A two-dimensional donor in a disc with a harmonic potential: Temple and Lehmann bounds

In effective atomic units, H = −½∇² − 1/r + 0.0002r² acts in the 2D continuum region r < 8, with ψ = 0 at r = 8. States go as e^(imφ). Enclose E, the lowest level with m = −1. Levels are counted within that sector.

Bounds, including intermediate ones, are rounded outwards (lower ones down, upper ones up). Gaps and percentages come from the printed numbers.

If E < ρ ≤ E₂, the second level, then (H − E)(H − ρ) ≥ 0. That gives Temple's E ≥ ⟨H⟩ − variance/(ρ − ⟨H⟩) whenever ⟨H⟩ < ρ. The term 0.0002r² is at least 0. Removing the wall at r = 8 lowers every level, to the Coulomb level n = 1 + 3/2 = 5/2, so E₂ ≥ −1²/(2·2.5²) = −0.08000. A share 0.76 of the kinetic energy holds −1/r above its level n = 3/2, −(2/9)/0.76. The other 0.24 sees the empty cavity, whose second level exceeds 0.3845, so E₂ ≥ 0.24·0.3845 − (2/9)/0.76 ≥ −0.2002. The tangent 1/r ≤ (15/32)/r² + 8/15 turns the empty cavity's Bessel order 1 into 1/4. That function's second positive zero exceeds 5.906, so E₂ ≥ 5.906²/128 − 8/15 ≥ −0.2609. Take ρ = −0.08.

Put r = 8x and write the radial function as r f(x). On 0 < x < 1,
  Hf = [−625x f″ − 1875f′ − (10000 − 1024x³)f]/(80000x).
The measure is x³ dx, and f needs f(1) = 0. The first four basis functions are
  f₁ = 1 − x,  Hf₁ = −(13/128)/x + 1/8 + (8/625)x² − (8/625)x³
  f₂ = x − x²,  Hf₂ = −(3/128)/x − 1/16 + (1/8)x + (8/625)x³ − (8/625)x⁴
  f₃ = x² − x³,  Hf₃ = −1/16 − (1/128)x + (1/8)x² + (8/625)x⁴ − (8/625)x⁵
  f₄ = x³ − x⁴,  Hf₄ = −(15/128)x + (1/16)x² + (1/8)x³ + (8/625)x⁵ − (8/625)x⁶
i, j | ⟨fᵢ, fⱼ⟩ | ⟨fᵢ, Hfⱼ⟩ | ⟨Hfᵢ, Hfⱼ⟩
1, 1 | 1/60 | −14363/6720000 | ≈5.90157957e-4
1, 2 | 1/105 | −17351/20160000 | ≈3.25029186e-4
2, 2 | 1/168 | −24541/100800000 | ≈2.43941664e-4
1, 3 | 1/168 | −18833/50400000 | ≈2.31561409e-4
2, 3 | 1/252 | −6289/554400000 | ≈2.30741628e-4
3, 3 | 1/360 | 40519/316800000 | ≈2.56784504e-4
1, 4 | 1/252 | −88789/554400000 | ≈1.96602244e-4
2, 4 | 1/360 | 45127/554400000 | ≈2.35157287e-4
3, 4 | 1/495 | 1033391/5765760000 | ≈2.83703985e-4
4, 4 | 1/660 | 1239209/5765760000 | ≈3.26426246e-4

Alone, f₁ has ⟨H⟩ = −14363/112000 ≈ −0.1282 and variance 0.01896. Subtracting 0.01896/0.0482 ≈ 0.393 gives E ≥ −0.522.
The 2×2 secular equation ε² + 0.0454431ε − 0.0259166 ≈ 0 has roots −0.18530 and 0.13987 (rounded up), so E ≤ −0.18530. Lehmann's vector, which maximizes the Temple bound, is near
  f = 3f₁ − 2f₂ = 3 − 5x + 2x²,
  Hf = −(33/128)/x + 1/2 − (1/4)x + (24/625)x² − (8/125)x³ + (16/625)x⁴,
with ⟨H⟩ ≈ −0.1660 and variance 0.01254. Subtracting 0.01254/0.086 ≈ 0.146 gives E ≥ −0.312.
The 3×3 secular equation ε³ − 0.467089ε² − 0.111650ε + 0.00647338 ≈ 0 has roots −0.21027, 0.048992 and 0.62838 (rounded up), so E ≤ −0.21027. Lehmann's vector is near
  f = 6f₁ − 11f₂ + 6f₃ = 6 − 17x + 17x² − 6x³,
  Hf = −(45/128)/x + 17/16 − (91/64)x + (2067/2500)x² − (136/625)x³ + (136/625)x⁴ − (48/625)x⁵,
with ⟨H⟩ ≈ −0.20040 and variance 0.008731. Subtracting 0.008731/0.1204 ≈ 0.07252 gives E ≥ −0.2730.
The 4×4 secular equation ε⁴ − 1.68277ε³ + 0.280695ε² + 0.123967ε − 0.00557354 ≈ 0 has roots −0.21643, 0.041953, 0.43012 and 1.4272 (rounded up), so E ≤ −0.21643. Lehmann's vector is near
  f = 14f₁ − 43f₂ + 50f₃ − 20f₄ = 14 − 57x + 93x² − 70x³ + 20x⁴,
  Hf = −(53/128)/x + 21/16 − (219/64)x + (3237/625)x² − (4037/1250)x³ + (744/625)x⁴ − (112/125)x⁵ + (32/125)x⁶,
with ⟨H⟩ ≈ −0.21384 and variance 0.002896. Subtracting 0.002896/0.1338 ≈ 0.02164 gives E ≥ −0.2355.

More polynomials close the gap, which is given relative to Δ = E₂ − E ≈ 0.259:
functions | Ritz upper | Temple with Ritz's vector | Lehmann lower | gap/Δ | seconds
1 | −0.12 | −0.53 | −0.53 | 1.6 | 0.001
2 | −0.18 | −0.38 | −0.31 | 0.50 | 0.003
3 | −0.210 | −0.301 | −0.269 | 0.23 | 0.003
4 | −0.216 | −0.240 | −0.234 | 0.069 | 0.004
6 | −0.21731 | −0.21756 | −0.21746 | 5.8e-4 | 0.007
8 | −0.21732222 | −0.21732273 | −0.21732247 | 9.7e-7 | 0.01
11 | −0.2173222256333 | −0.2173222256412 | −0.2173222256364 | 1.2e-11 | 0.02

The lower bound that each floor gives, with four functions (the last is min Hψ/ψ for a polynomial with one node):
floor | ρ | Lehmann
free atom | −0.08 | −0.2339
shared kinetic energy | −0.2002 | −0.3670
inverse-square tangent | −0.2609 | no bound
local energy | 0.041 | −0.2213
At ρ = −0.08, raising the lower bound from −0.234 to −0.2173222256364 closes 93% of the 4-function gap.

The sector's lowest level of H + gr² is concave in g, with slope ⟨r²⟩. Local-energy bounds put it above −0.2163722 at g = 0.0001, above −0.2182780 at g = −0.0001 and below −0.2173222 at g = 0. The two chords give 9.500 ≤ ⟨r²⟩ ≤ 9.558.